Random pinning in a harmonic fluorite lattice: the zero-point energy

Atoms of mass 1 (A) and 1/2 (B) on the infinite fluorite lattice (fcc A sites, bonded to B sites in all the tetrahedral holes) have one displacement x each. An A site (1/3 of all) has 8 neighbours, and a B site has 4 neighbours. A bond costs ½K(x_i − x_j)², with K = 1, and each B site has a tether x². Independently, with probability 3/4, each tether is removed.
Bound the quantum ground-state energy per atom, e, with ħ = 1.

Bounds and ranges, including those in percent, are rounded outwards (lower ends down, upper ends up). Gaps and other percentages come from the printed bounds.

Let ξ = 1 or 0 be the factor on a tether's stiffness, so that ξ_k = ⟨ξᵏ⟩ = 1/4 for every k ≥ 1. With D the force-constant matrix in mass-weighted coordinates, e = ½ tr √D per atom. This is 1.601943 to 1.601944 if every ξ = 1, and 1.378154 to 1.378206 if every ξ = 0. It is jointly concave in the ξ's and, as a trace norm, jointly convex in their square roots. By Jensen's inequality, the uniform crystal with ξ = 1/4 gives e ≤ 1.4397, and that with ξ = 1/16 = ⟨√ξ⟩² gives e ≥ 1.3940. Raising one ξ lowers D^(−1/2), and with it the slope of e in any other, so e is also concave in the probability. Two pure domains thus give e ≥ 1/4 × 1.601943 + 3/4 × 1.378154 ≥ 1.4341.

At most μ₀ = 1 mode per atom can have ω > 0. The moments μ_k = tr Dᵏ per atom are sums over closed walks on the atoms. Staying has the weight 8/m on A and (4 + 2ξ)/m on B, and stepping along a bond −K/m. Using one tether j times brings a factor ξ_j:
μ₁ = 8 + (8/3)ξ₁ = 26/3
μ₂ = 224/3 + (128/3)ξ₁ + (32/3)ξ₂ = 88
μ₃ = 768 + 576ξ₁ + 256ξ₂ + (128/3)ξ₃ = 2960/3
μ₄ = 25472/3 + (22528/3)ξ₁ + (13312/3)ξ₂ + (4096/3)ξ₃ + (512/3)ξ₄ = 35584/3

Now 2e sums ω over the modes, and μ_k sums ω²ᵏ. By Hölder's inequality, e ≤ ½√(μ₀μ₁) ≤ 1.4720 and e ≥ ½√(μ₁³/μ₂) ≥ 1.3598. Polynomials that are nonnegative for ω ≥ 0 and have no odd power beyond ω, summed over the modes, do better:
(ω − 3)⁴(ω² + 12ω + 45) = ω⁶ − 45ω⁴ + 1215ω² − 3888ω + 3645 ≥ 0, so 7776e ≤ 3645μ₀ + 1215μ₁ − 45μ₂ + μ₃, or e ≤ 1.4406.
ω(ω − 3)²(ω − 4)²(61ω³ + 854ω² + 4309ω + 8232) = 61ω⁸ − 3194ω⁶ + 64621ω⁴ − 762480ω² + 1185408ω ≥ 0, so 2370816e ≥ 762480μ₁ − 64621μ₂ + 3194μ₃ − 61μ₄, or e ≥ 1.4127.

Such polynomials with n double roots need the moments up to μ_2n, and the best roots are Gauss nodes. The moments are exact, from an expansion in the fluctuations of ξ with the listed number of terms.
n | μ_2n/μ_(2n−1) | terms | e ≥ | e ≤ | gap/upper bound | seconds from n − 1 to n
2 | 12.0 | 61 | 1.4203 | 1.4387 | 1.3% | 0.003
3 | 13.2 | 209 | 1.4303 | 1.4354 | 0.36% | 0.006
4 | 13.9 | 691 | 1.43291 | 1.43474 | 0.13% | 0.01
5 | 14.4 | 2179 | 1.43378 | 1.43454 | 0.053% | 0.02
6 | 14.8 | 6905 | 1.43414 | 1.43448 | 0.024% | 0.06
8 | 15.3 | 65979 | 1.434367 | 1.434448 | 0.0056% | 0.5
10 | 15.6 | 621986 | 1.434420 | 1.434442 | 0.0015% | 7
11 | 15.7 | 1885935 | 1.434429 | 1.434442 | 0.00091% | 24
In all, 1.434429 ≤ e ≤ 1.434442.

The random mixture lies 0.020% to 0.024% above two pure domains. At other probabilities, with n = 10:
probability | μ₁ | μ₂ | e ≥ | e ≤ | excess over domains
0.1 | 10.4 | 368/3 | 1.579680 | 1.579681 | 0.006% to 0.008%
0.25 | 10 | 344/3 | 1.546250 | 1.546251 | 0.015% to 0.017%
0.5 | 28/3 | 304/3 | 1.490424 | 1.490430 | 0.023% to 0.026%
0.9 | 124/15 | 80 | 1.400688 | 1.400743 | 0.007% to 0.016%